Moment hierarchy for the spin-1/2 XY model on the triangular lattice

Spins 1/2 with Pauli matrices X, Y, Z sit on the infinite triangular lattice. Its 2D cell has one site (A), and A(1,0) is A shifted by (1,0) cells. Each cell's three bonds are equivalent, with J = 1: A–A(1,0), A–A(0,1), A–A(1,−1).
H = Σ J (XᵢXⱼ + YᵢYⱼ) counts each bond once. Bound the ground-state energy per site, e.

Bounds and proved ranges are rounded outwards (lower ends down, upper ends up), and a tiny safety margin can shift even round values. Gaps and percentages come from the printed numbers.

Let t be the mean of ⟨XX + YY⟩ over the bonds. Then e = 3t. Averaged over spin rotations about z, a bond has ⟨XX⟩ = ⟨YY⟩ = t/2. Squares give a first bound. Products are symmetrized, so that anticommuting strings cancel, and a string outside H is bounded by ±1.
Call A site 0 and A(1,0), A(−1,0), A(0,1), A(0,−1), A(1,−1), A(−1,1) sites 1 to 6, with T₁ = X₀X₁+X₀X₂+X₀X₃+X₀X₄+X₀X₅+X₀X₆+Y₀Y₁+Y₀Y₂+Y₀Y₃+Y₀Y₄+Y₀Y₅+Y₀Y₆. For V = 6.8 + T₁,
  0 ≤ V² = 46.24 + 13.6 T₁ + T₁².
On average T₁ = 6t and T₁² ≤ 60 + 12t, so 93.6 t ≥ −106.24.
Multiplying by 0.03205 gives e ≥ −3.405 + R, with the remainder R = 0.00012 t. Since t ≥ −2, R ≥ −0.00024. So e ≥ −3.4053.

Any state bounds e from above. These repeat a unit along the given cell vectors, perhaps with commuting or disjoint gates on top, so that interval arithmetic can evaluate them on the infinite lattice.
optimized unit | repeated by | e ≤
three unentangled spins | (1,1) (1,−2) | −1.5 + 10⁻⁶
three spins with 9 commuting gates exp(−iθSᶻSᶻ), one a bond, in local axes | (1,1) (1,−2) | −1.5905
one 16-site and one 2-site cluster | (4,−2) (1,4) | −1.5725
one 15-site cluster joined by two 4-site and one 3-site gate | (3,−3) (1,4) | −1.6043

The matrix ⟨P†Q⟩ over any list of operators is positive semidefinite in every state. A ground state averaged over symmetries keeps its energy, so entries can be equated under translations and 12 point operations, and many vanish or coincide by spin symmetries and time reversal. Optimizing over the remaining entries, or moments, is a semidefinite program, whose dual certificate is verified in interval arithmetic. The list is centred on A, with 1 included, and reach is the sum of an operator's sites' distances from the centre, in bonds. For example, with A, A(1,0), A(−1,0), A(0,1) as sites 0 to 3, the matrix's real part includes
P \ Q | X₀ | X₁ | X₂ | iZ₀Y₂ | iZ₀Y₃
X₀ | 1 | (1/2)t | (1/2)t | (1/2)t | (1/2)t
X₁ | (1/2)t | 1 | ⟨X₁X₂⟩ | 0 | 0
X₂ | (1/2)t | ⟨X₁X₂⟩ | 1 | −⟨Z₀Z₂⟩ | 0
iZ₀Y₂ | (1/2)t | 0 | −⟨Z₀Z₂⟩ | 1 | ⟨Y₂Y₃⟩
iZ₀Y₃ | (1/2)t | 0 | 0 | ⟨Y₂Y₃⟩ | 1

rung | operators added (how many) | moments | e ≥ | relative gap to −1.6043 | seconds
1 | X, Y, Z to reach 1 (21); H's own bond strings to reach 1 (12) | 6 | −2.3424 | 46% | <0.1
2 | X, Y, Z to reach 4 (183); H's own bond strings to reach 4 (84) | 96 | −2.0001 | 25% | 0.1
3 | other Pauli strings on bonds to reach 3 (210) | 220 | −1.8215 | 14% | 0.4
4 | products of spins two steps apart to reach 2 (189) | 443 | −1.7990 | 12% | 0.9
5 | three-spin products to reach 2 (405) | 818 | −1.7374 | 8.3% | 3
6 | X, Y, Z to reach 5 (273); H's own bond strings to reach 6 (180); other Pauli strings on bonds to reach 4 (294); three-spin products to reach 3 (1053) | 2123 | −1.7079 | 6.5% | 19
Three-spin products live on connected triples.

Starting from rung 5's −1.7374, each group of operators is either dropped or extended by one shell, and the extensions' gains were used to choose rung 6:
operators | e ≥ if dropped | next reach (how many) | moments | e ≥ if extended
X, Y, Z | −1.7535 | 5 (273) | 1161 | −1.7359
H's own bond strings | −1.7408 | 5 (144) | 930 | −1.7343
other Pauli strings on bonds | −1.7633 | 4 (294) | 938 | −1.7351
products of spins two steps apart | −1.7550 | 3 (405) | 1163 | −1.7299
three-spin products | −1.7990 | 3 (1053) | 1447 | −1.7133
Dropping three-spin products costs most, 0.0616 or 46% of that rung's gap. Of the extensions that were run, that of three-spin products gains most, 0.0241 or 18% of that rung's gap.

Rung 6 raises the −3.4053 worked out above to −1.7079, with a separate certificate that isn't printed. So −1.7079 ≤ e ≤ −1.6043, which is 0.1043 to 0.2079 below the unentangled state's −1.5. Diagonalizing 12 sites with periods (3,0) (2,−4) gives an uncertified −1.7111, which the lower bound rules out for the infinite lattice. Minimizing and maximizing a mean under rung 5 and e ≤ −1.6043 bounds it too.
symmetry-averaged mean | rung 6, uncertified | proved range
XX on A–A(1,1) (2 steps) | 0.356 | 0.022 to 0.531
XX on A–A(2,0) (2 steps) | −0.134 | −0.283 to 0.273
XX on A–A(2,1) (3 steps) | −0.191 | −0.315 to 0.086
XX on A–A(3,0) (3 steps) | 0.321 | −0.285 to 0.658
XX on A–A(2,2) (4 steps) | 0.321 | −0.282 to 0.683